Local energies for a lattice exciton on a square with a triangular roof

The bonds ⟨ij⟩ are 1–2, 1–4, 1–5, 2–3, 2–5, 3–4. An electron hops with amplitude −t and a hole with −t′. They have energy U on the same site and V on bonded sites. Enclose the lowest eigenvalue E₀ for
  (a) t = 3; t′ = 1; U = −6; V = 0
  (b) t = 3; t′ = 3; U = −8; V = 0

Bounds are rounded outwards (lower ones down, upper ones up). Percentages come from the rounded numbers as printed.

(a) Let ψ depend on the particles' sites, in the order named. No off-diagonal element is positive, so by Perron–Frobenius some ground state is nonnegative and has every symmetry. Up to the site permutation (1 2)(3 4), the amplitudes (with their weights) are ψ₁ on [1,1] (2), ψ₂ on [1,2] (2), ψ₃ on [1,3] (2), ψ₄ on [1,4] (2), ψ₅ on [1,5] (2), ψ₆ on [3,1] (2), ψ₇ on [3,2] (2), ψ₈ on [3,3] (2), ψ₉ on [3,4] (2), ψ₁₀ on [3,5] (2), ψ₁₁ on [5,1] (2), ψ₁₂ on [5,3] (2), ψ₁₃ on [5,5] (1). The weight w counts the configurations that share an amplitude. H is symmetric for the squared norm Σ wψ², and ⟨H⟩ = Σ wψ(Hψ)/Σ wψ². On the amplitudes, H acts as
  (Hψ)₁ = −6ψ₁ − 4ψ₂ − ψ₄ − ψ₅ − 3ψ₇ − 3ψ₁₁
  (Hψ)₂ = −4ψ₁ − ψ₃ − ψ₅ − 3ψ₆ − 3ψ₁₁
  (Hψ)₃ = −ψ₂ − 4ψ₄ − 3ψ₉ − 3ψ₁₂
  (Hψ)₄ = −ψ₁ − 4ψ₃ − 3ψ₈ − 3ψ₁₂
  (Hψ)₅ = −ψ₁ − ψ₂ − 3ψ₅ − 3ψ₁₀ − 3ψ₁₃
  (Hψ)₆ = −3ψ₂ − 4ψ₇ − ψ₉ − ψ₁₀
  (Hψ)₇ = −3ψ₁ − 4ψ₆ − ψ₈ − ψ₁₀
  (Hψ)₈ = −3ψ₄ − ψ₇ − 6ψ₈ − 4ψ₉
  (Hψ)₉ = −3ψ₃ − ψ₆ − 4ψ₈
  (Hψ)₁₀ = −3ψ₅ − ψ₆ − ψ₇ − 3ψ₁₀
  (Hψ)₁₁ = −3ψ₁ − 3ψ₂ − ψ₁₁ − ψ₁₂ − ψ₁₃
  (Hψ)₁₂ = −3ψ₃ − 3ψ₄ − ψ₁₁ − ψ₁₂
  (Hψ)₁₃ = −6ψ₅ − 2ψ₁₁ − 6ψ₁₃
The row sums are −18, −12, −11, −11, −11, −9, −9, −14, −8, −8, −9, −8, −14, so E₀ ≥ −18 (Gershgorin).

For any positive ψ, the lowest level is a weighted average of the entry-by-entry ratios Hψ/ψ, as the overlap of ψ with that nonnegative ground state shows. So the least ratio is a lower bound (Barta), while ⟨H⟩ is an upper bound. ψ = (6, 4, 3, 3, 3, 3, 3, 3, 2, 2, 3, 2, 4) gives Hψ = (−76, −48, −28, −33, −37, −28, −35, −38, −24, −21, −39, −23, −48), with ratios of about −12.67, −12, −9.33, −11, −12.33, −9.33, −11.67, −12.67, −12, −10.5, −13, −11.5, −12. The least gives E₀ ≥ −13, and ⟨H⟩ = (−912 − 384 − 168 − 198 − 222 − 168 − 210 − 228 − 96 − 84 − 234 − 92 − 192)/(72 + 32 + 18 + 18 + 18 + 18 + 18 + 18 + 8 + 8 + 18 + 8 + 16) = −1594/135 ≤ −11.8074.

ψ = (19, 12, 6, 7, 9, 7, 8, 8, 5, 5, 10, 5, 12) gives Hψ = (−232, −142, −70, −82, −109, −78, −98, −97, −57, −57, −120, −54, −146), with ratios of about −12.21, −11.83, −11.67, −11.71, −12.11, −11.14, −12.25, −12.125, −11.4, −11.4, −12, −10.8, −12.17. The least gives E₀ ≥ −49/4 = −12.25, and ⟨H⟩ = (−8816 − 3408 − 840 − 1148 − 1962 − 1092 − 1568 − 1552 − 570 − 570 − 2400 − 540 − 1752)/(722 + 288 + 72 + 98 + 162 + 98 + 128 + 128 + 50 + 50 + 200 + 50 + 144) ≤ −11.9716.

Hence −12.25 ≤ E₀ ≤ −11.9716, a gap of 4.7% of the trial energy's depth below the best unsymmetrized configuration (at −6). Numerically (uncertified) E₀ ≈ −11.9893, so the lower bound has 94% of the slack.

(b) Now
  (Hψ)₁ = −8ψ₁ − 6ψ₂ − 3ψ₄ − 3ψ₅ − 3ψ₇ − 3ψ₁₁
  (Hψ)₂ = −6ψ₁ − 3ψ₃ − 3ψ₅ − 3ψ₆ − 3ψ₁₁
  (Hψ)₃ = −3ψ₂ − 6ψ₄ − 3ψ₉ − 3ψ₁₂
  (Hψ)₄ = −3ψ₁ − 6ψ₃ − 3ψ₈ − 3ψ₁₂
  (Hψ)₅ = −3ψ₁ − 3ψ₂ − 3ψ₅ − 3ψ₁₀ − 3ψ₁₃
  (Hψ)₆ = −3ψ₂ − 6ψ₇ − 3ψ₉ − 3ψ₁₀
  (Hψ)₇ = −3ψ₁ − 6ψ₆ − 3ψ₈ − 3ψ₁₀
  (Hψ)₈ = −3ψ₄ − 3ψ₇ − 8ψ₈ − 6ψ₉
  (Hψ)₉ = −3ψ₃ − 3ψ₆ − 6ψ₈
  (Hψ)₁₀ = −3ψ₅ − 3ψ₆ − 3ψ₇ − 3ψ₁₀
  (Hψ)₁₁ = −3ψ₁ − 3ψ₂ − 3ψ₁₁ − 3ψ₁₂ − 3ψ₁₃
  (Hψ)₁₂ = −3ψ₃ − 3ψ₄ − 3ψ₁₁ − 3ψ₁₂
  (Hψ)₁₃ = −6ψ₅ − 6ψ₁₁ − 8ψ₁₃
The row sums are −26, −18, −15, −15, −15, −15, −15, −20, −12, −12, −15, −12, −20, so E₀ ≥ −26.

ψ = (6, 4, 3, 3, 3, 3, 3, 3, 2, 2, 3, 2, 4) gives Hψ = (−108, −72, −42, −51, −57, −42, −51, −54, −36, −33, −57, −33, −68), with ratios −18, −18, −14, −17, −19, −14, −17, −18, −18, −16.5, −19, −16.5, −17. The least gives E₀ ≥ −19, and ⟨H⟩ = (−1296 − 576 − 252 − 306 − 342 − 252 − 306 − 324 − 144 − 132 − 342 − 132 − 272)/(72 + 32 + 18 + 18 + 18 + 18 + 18 + 18 + 8 + 8 + 18 + 8 + 16) = −2338/135 ≤ −17.3185.

ψ = (11, 7, 4, 5, 6, 4, 5, 5, 3, 3, 6, 3, 8) gives Hψ = (−196, −126, −69, −81, −105, −69, −81, −88, −54, −54, −105, −54, −136), with ratios of about −17.82, −18, −17.25, −16.2, −17.5, −17.25, −16.2, −17.6, −18, −18, −17.5, −18, −17. The least gives E₀ ≥ −18, and ⟨H⟩ = (−4312 − 1764 − 552 − 810 − 1260 − 552 − 810 − 880 − 324 − 324 − 1260 − 324 − 1088)/(242 + 98 + 32 + 50 + 72 + 32 + 50 + 50 + 18 + 18 + 72 + 18 + 64) = −3565/204 ≤ −17.4754.

Hence −18 ≤ E₀ ≤ −17.4754, a gap of 5.5% of the trial energy's depth below the best unsymmetrized configuration (at −8). Numerically E₀ ≈ −17.4957, so the lower bound has 96% of the slack.